3-state Potts model on the two-sublattice bcc lattice, with J₁, J₂, J₂′, J₃ and J₃′

The infinite two-sublattice bcc lattice consists of the integer points (x, y, z) with all three coordinates even (type A) or all odd (type B), with metric R² = x² + y² + z². Each site has one of 3 colours s, and H = Σ J δ(sᵢ, sⱼ), counting each pair once, with couplings labelled by symmetry class.

class | R² | example | pairs per site
1 | 3 | (0,0,0) to (1,1,1), A–B | 4
2 | 4 | (0,0,0) to (2,0,0), A–A | 3/2
2′ | 4 | (−1,1,1) to (1,1,1), B–B | 3/2
3 | 8 | (0,0,0) to (2,2,0), A–A | 3
3′ | 8 | (−1,−1,1) to (1,1,1), B–B | 3

Bound the ground-state energy per site, E₀, for (J₁, J₂, J₂′, J₃, J₃′) = (6, 3, 5, 2, −1), (12, 5, 9, −2, 5) and (20, −10, 21, 16, −15).

With spatial averages P = ⟨δ(sᵢ, sⱼ)⟩, the energy per site is E = 4J₁P₁ + (3/2)J₂P₂ + (3/2)J₂′P₂′ + 3J₃P₃ + 3J₃′P₃′. An inequality that holds in every state of a small cluster can be averaged over all the cluster's symmetry images. That makes it a linear constraint on these moments in any configuration, periodic or not. Below, a, b, c, … are the values on a cluster's sites, in order, and brackets give the classes of their pairs. Each step adds a constraint that the last optimum violates, and minimizes E again. The steps were picked from a wider search, with the final certificate known.

For (6, 3, 5, 2, −1), E = 24P₁ + (9/2)P₂ + (15/2)P₂′ + 6P₃ − 3P₃′. Term by term, E ≥ −3 at the moments (P₁, P₂, P₂′, P₃, P₃′) = (0, 0, 0, 0, 1).
On the rhombus a (1,1,−1), b (0,0,0), c (2,2,0), d (1,1,1) [ab, ac, bd, cd in class 1; ad in 2′; bc in 3], unit weights give ⟨Σ N²⟩ = 4 + 8P₁ + 2P₂′ + 2P₃ ≥ 4+1+1, or L₁ = −1 + 4P₁ + P₂′ + P₃ ≥ 0. Here N is the total weight of the sites of one colour, and 3 integers with a given sum have the least Σ N² when as equal as possible. It was −1 at the last optimum; now linear programming gives E ≥ 3 at (0, 0, 0, 1, 1).
On the tetrahedron a (0,0,0), b (2,0,0), c (1,−1,1), d (1,1,1) [ac, ad, bc, bd in 1; ab in 2; cd in 2′], unit weights give ⟨Σ N²⟩ = 4 + 8P₁ + 2P₂ + 2P₂′ ≥ 4+1+1, or L₂ = −1 + 4P₁ + P₂ + P₂′ ≥ 0. It was −1, but (1/4, 0, 0, 0, 1) still reaches 3.
On the regular tetrahedron a (0,0,0), b (2,2,0), c (2,0,2), d (0,2,2) [all pairs in class 3], unit weights give ⟨Σ N²⟩ = 4 + 12P₃ ≥ 4+1+1, or L₃ = −1 + 6P₃ ≥ 0. It was −1; now E ≥ 15/4 at (5/24, 1/6, 0, 1/6, 1).
On a (1,1,−1), b (0,0,0), c (2,0,0), d (0,2,0), e (1,1,1) [ab, ac, ad, be, ce, de in 1; bc, bd in 2; ae in 2′; cd in 3], unit weights give ⟨Σ N²⟩ = 5 + 12P₁ + 4P₂ + 2P₂′ + 2P₃ ≥ 4+4+1, or L₄ = −2 + 6P₁ + 2P₂ + P₂′ + P₃ ≥ 0. It was −1/4; now E ≥ 69/16 at (5/24, 7/24, 0, 1/6, 1).
On the centred tetrahedron a (0,0,0), b (2,2,0), c (1,1,1), d (2,0,2), e (0,2,2) [ac, bc, cd, ce in 1; ab, ad, ae, bd, be, de in 3], unit weights give ⟨Σ N²⟩ = 5 + 8P₁ + 12P₃ ≥ 4+4+1, or L₅ = −1 + 2P₁ + 3P₃ ≥ 0. It was −1/12; now E ≥ 87/20 at (1/5, 3/10, 0, 1/5, 1).
On the octahedron a (1,1,−1), b (0,0,0), c (2,0,0), d (0,2,0), e (2,2,0), f (1,1,1) [ab, ac, ad, ae, bf, cf, df, ef in 1; bc, bd, ce, de in 2; af in 2′; be, cd in 3], weights 2, 1, 1, 1, 1, 2 give ⟨Σ N²⟩ = 12 + 32P₁ + 8P₂ + 8P₂′ + 4P₃ ≥ 9+9+4, or L₆ = −5 + 16P₁ + 4P₂ + 4P₂′ + 2P₃ ≥ 0. It was −1/5; now E ≥ 183/40 at (1/5, 7/20, 0, 1/5, 1).
On a (2,0,0), b (0,2,0), c (1,−1,1), d (1,1,1), e (3,1,1), f (0,0,2) [ac, ad, ae, bd, cf, df in 1; cd, de in 2′; ab, af, bf in 3; ce in 3′; bc, be, ef in a further class 4, with R² = 11], weights 1, 1, 2, 1, −1, 1 give ⟨Σ N²⟩ = 9 + 12P₁ + 2P₂′ + 6P₃ − 4P₃′ ≥ 4+4+1, or L₇ = 6P₁ + P₂′ + 3P₃ − 2P₃′ ≥ 0. It was −1/5; now E ≥ 19/4 at (1/4, 1/6, 0, 1/6, 1).
The certificate is E − 19/4 = (3/4)L₄ + (3/4)L₆ + (5/4)L₇ + (5/2)P₂′ + (1/2)(1 − P₃′), in which no term is negative. From above, a search of periodic cells suggests colour 1 at (0,0,0), (2,0,0), (0,2,2), (2,2,2); colour 2 at (2,2,0), (1,1,1), (3,3,1), (0,0,2), (3,1,3), (1,3,3); otherwise colour 3, with periods (4,0,0), (0,4,0), (0,0,4) (16-site cell). Per cell 16 of 64, 4 of 24, 0 of 24, 8 of 48 and 48 of 48 pairs are alike, which matches the optimum, so E₀ = 19/4.
Relative to the ordering energy (a uniformly random configuration’s energy minus this one’s), 13 − 19/4 = 33/4, the gap went 94%, 21%, 21%, 12%, 5.3%, 4.8%, 2.1%, 0, and dropping one constraint reopens it to 3.0% (L₆) or 2.1% (L₇). Dropping just L₄ costs nothing. The simpler choice of colour 1 at (0,0,0), (0,2,0); colour 2 at (1,1,1), (0,0,2), (1,3,3); otherwise colour 3, with periods (2,0,2), (2,0,−2), (0,4,0) (8-site cell) has moments (1/4, 1/6, 0, 1/3, 1), so the certificate's nonzero terms are L₄ = 1/6, L₆ = 1/3 and L₇ = 1/2, and it lies (3/4)·(1/6) + (3/4)·(1/3) + (5/4)·(1/2) = 1 above the lower bound.

For (12, 5, 9, −2, 5), E = 48P₁ + (15/2)P₂ + (27/2)P₂′ − 6P₃ + 15P₃′. With L₁ to L₇, E ≥ 3/2 at (0, 1, 0, 1, 0).
On the tetrahedron a (0,0,0), b (1,−1,1), c (−1,1,1), d (1,1,1) [ab, ac, ad in 1; bd, cd in 2′; bc in 3′], unit weights give ⟨Σ N²⟩ = 4 + 6P₁ + 4P₂′ + 2P₃′ ≥ 4+1+1, or L₈ = −1 + 3P₁ + 2P₂′ + P₃′ ≥ 0. It was −1; now E ≥ 9/2 at (0, 1/2, 1/2, 1, 0).
On the rhombus a (1,−1,−1), b (0,0,0), c (2,0,0), d (1,1,1) [ab, ac, bd, cd in 1; bc in 2; ad in 3′], unit weights give ⟨Σ N²⟩ = 4 + 8P₁ + 2P₂ + 2P₃′ ≥ 4+1+1, or L₉ = −1 + 4P₁ + P₂ + P₃′ ≥ 0. It was −1/2; now E ≥ 123/16 at (1/4, 0, 1/8, 1, 0).
On the regular tetrahedron a (−1,−1,−1), b (1,1,−1), c (1,−1,1), d (−1,1,1) [all pairs in class 3′], unit weights give ⟨Σ N²⟩ = 4 + 12P₃′ ≥ 4+1+1, or L₁₀ = −1 + 6P₃′ ≥ 0. It was −1; now E ≥ 8 at (1/6, 1/6, 1/6, 1, 1/6).
On a (1,1,−1), b (0,0,0), c (2,0,0), d (1,−1,1), e (1,1,1) [ab, ac, bd, be, cd, ce in 1; bc in 2; ae, de in 2′; ad in 3′], unit weights give ⟨Σ N²⟩ = 5 + 12P₁ + 2P₂ + 4P₂′ + 2P₃′ ≥ 4+4+1, or L₁₁ = −2 + 6P₁ + P₂ + 2P₂′ + P₃′ ≥ 0. It was −1/3; now E ≥ 19/2 at (0, 5/6, 1/2, 1, 1/6).
On the tetrahedron a (1,1,−1), b (0,0,0), c (1,−1,1), d (−1,1,1) [ab, bc, bd in 1; ac, ad, cd in 3′], unit weights give ⟨Σ N²⟩ = 4 + 6P₁ + 6P₃′ ≥ 4+1+1, or L₁₂ = −1 + 3P₁ + 3P₃′ ≥ 0. It was −1/2; now E ≥ 41/4 at (1/6, 1/6, 1/3, 1, 1/6).
On the centred tetrahedron a (−1,−1,−1), b (1,1,−1), c (0,0,0), d (1,−1,1), e (−1,1,1) [ac, bc, cd, ce in 1; ab, ad, ae, bd, be, de in 3′], unit weights give ⟨Σ N²⟩ = 5 + 8P₁ + 12P₃′ ≥ 4+4+1, or L₁₃ = −1 + 2P₁ + 3P₃′ ≥ 0. It was −1/6; now E ≥ 213/20 at (1/5, 0, 3/10, 1, 1/5).
On a (1,1,−1), b (−2,0,0), c (0,0,0), d (0,2,0), e (1,−1,1), f (−1,1,1) [ac, ad, bf, ce, cf, df in 1; bc, cd in 2; bd in 3; ae, af, ef in 3′; ab, be, de in 4], weights 1, −1, 1, 2, 1, 1 give ⟨Σ N²⟩ = 9 + 12P₁ + 2P₂ − 4P₃ + 6P₃′ ≥ 4+4+1, or L₁₄ = 6P₁ + P₂ − 2P₃ + 3P₃′ ≥ 0. It was −1/5; now E ≥ 43/4 at (1/4, 0, 1/6, 1, 1/6).
The certificate is E − 43/4 = (27/4)L₁₁ + (9/4)L₁₃ + (1/2)L₁₄ + (1/4)P₂ + 5(1 − P₃). Take colour 1 at (1,1,1), (1,3,1), (3,1,3), (3,3,3); colour 2 at (0,0,0), (2,2,0), (3,3,1), (2,0,2), (0,2,2), (1,1,3); otherwise colour 3, with periods (4,0,0), (0,4,0), (0,0,4) (16-site cell). Per cell 16 of 64, 0 of 24, 4 of 24, 48 of 48 and 8 of 48 pairs are alike, which matches the optimum, so E₀ = 43/4.
Relative to the ordering energy, 26 − 43/4 = 61/4, the gap went 61%, 41%, 20%, 18%, 8.2%, 3.3%, 0.66%, 0, and dropping one constraint reopens it to 12% (L₁₁), 1.6% (L₁₃) or 0.66% (L₁₄). For general couplings the multipliers are 3J₂′/4 on L₁₁, (3J₂′ + 6J₃′ − 4J₁)/4 on L₁₃, (2J₁ − 2J₂′ − J₃′)/2 on L₁₄, (6J₂ + J₂′ + 2J₃′ − 4J₁)/4 on P₂ and 2J₂′ + J₃′ − 2J₁ − 3J₃ on (1 − P₃). Varying J₃ alone, the proof holds for J₃ ≤ −1/3.

For (20, −10, 21, 16, −15), E = 80P₁ − 15P₂ + (63/2)P₂′ + 48P₃ − 45P₃′. With L₁ to L₁₄, E ≥ −32 at (1/4, 1, 0, 1/6, 1).
On (0,0,0), (2,0,0), (0,2,0) [ab, ac in 2; bc in 3], weights −1, 1, 1 give ⟨Σ N²⟩ = 3 − 4P₂ + 2P₃ ≥ 1, or L₁₅ = 1 − 2P₂ + P₃ ≥ 0. It was −5/6; now E ≥ −103/4 at (1/4, 7/12, 0, 1/6, 1).
On the tetrahedron a (0,0,0), b (2,0,0), c (0,2,0), d (0,0,2) [ab, ac, ad in 2; bc, bd, cd in 3], weights −1, 1, 1, 1 give ⟨Σ N²⟩ = 4 − 6P₂ + 6P₃ ≥ 1+1, or L₁₆ = 1 − 3P₂ + 3P₃ ≥ 0. It was −1/4; now E ≥ −77/3 at (1/6, 2/3, 0, 1/3, 1).
On (0,0,0), (1,−1,1), (3,1,1) [ab in 1; bc in 3′; ac in 4], weights 1, 1, −1 give ⟨Σ N²⟩ = 3 + 2P₁ − 2P₃′ − 2P₄ ≥ 1, or 1 + P₁ − P₃′ − P₄ ≥ 0. On a (0,0,0), b (2,2,0), c (1,−1,1), d (−1,1,1), e (1,1,1), f (2,0,2), g (0,2,2) [ac, ad, ae, be, cf, dg, ef, eg in 1; ce, de in 2′; ab, af, ag, bf, bg, fg in 3; cd in 3′; bc, bd, cg, df in 4], weights 1, 1, 1, 1, 2, 1, 1 give ⟨Σ N²⟩ = 10 + 24P₁ + 8P₂′ + 12P₃ + 2P₃′ + 8P₄ ≥ 9+9+4, or −6 + 12P₁ + 4P₂′ + 6P₃ + P₃′ + 4P₄ ≥ 0. Adding these two with weights 4 and 1 cancels P₄ and leaves L₁₇ = −2 + 16P₁ + 4P₂′ + 6P₃ − 3P₃′ ≥ 0. It was −1/3; now E ≥ −49/2 at (1/4, 1/2, 0, 1/6, 1).
The certificate is E + 49/2 = (4/3)L₅ + 5L₁₆ + (29/6)L₁₇ + (73/6)P₂′ + (61/2)(1 − P₃′). Take colour 1 at (0,0,0), (2,0,0), (0,0,2), (2,0,2); colour 2 at (0,2,0), (1,1,1), (3,3,1), (0,2,2), (3,1,3), (1,3,3); otherwise colour 3, with periods (4,0,0), (0,4,0), (0,0,4) (16-site cell). Per cell 16 of 64, 12 of 24, 0 of 24, 8 of 48 and 48 of 48 pairs are alike, which matches the optimum, so E₀ = −49/2.
Relative to the ordering energy, 199/6 + 49/2 = 173/3, the gap went 13%, 2.2%, 2.0%, 0, and dropping one constraint reopens it to 2.2% (L₁₆) or 2.0% (L₁₇). Dropping just L₅ costs nothing. As P₁ = 1/4 − (1/6)L₅ + (1/12)L₁₇ − (1/3)P₂′ − (1/4)(1 − P₃′), any configuration within ε of E₀ has 1/4 − (1/8)ε ≤ P₁ ≤ 1/4 + (1/58)ε.

The searches whose results were kept took 0.2 s, with candidate clusters and inequalities already listed.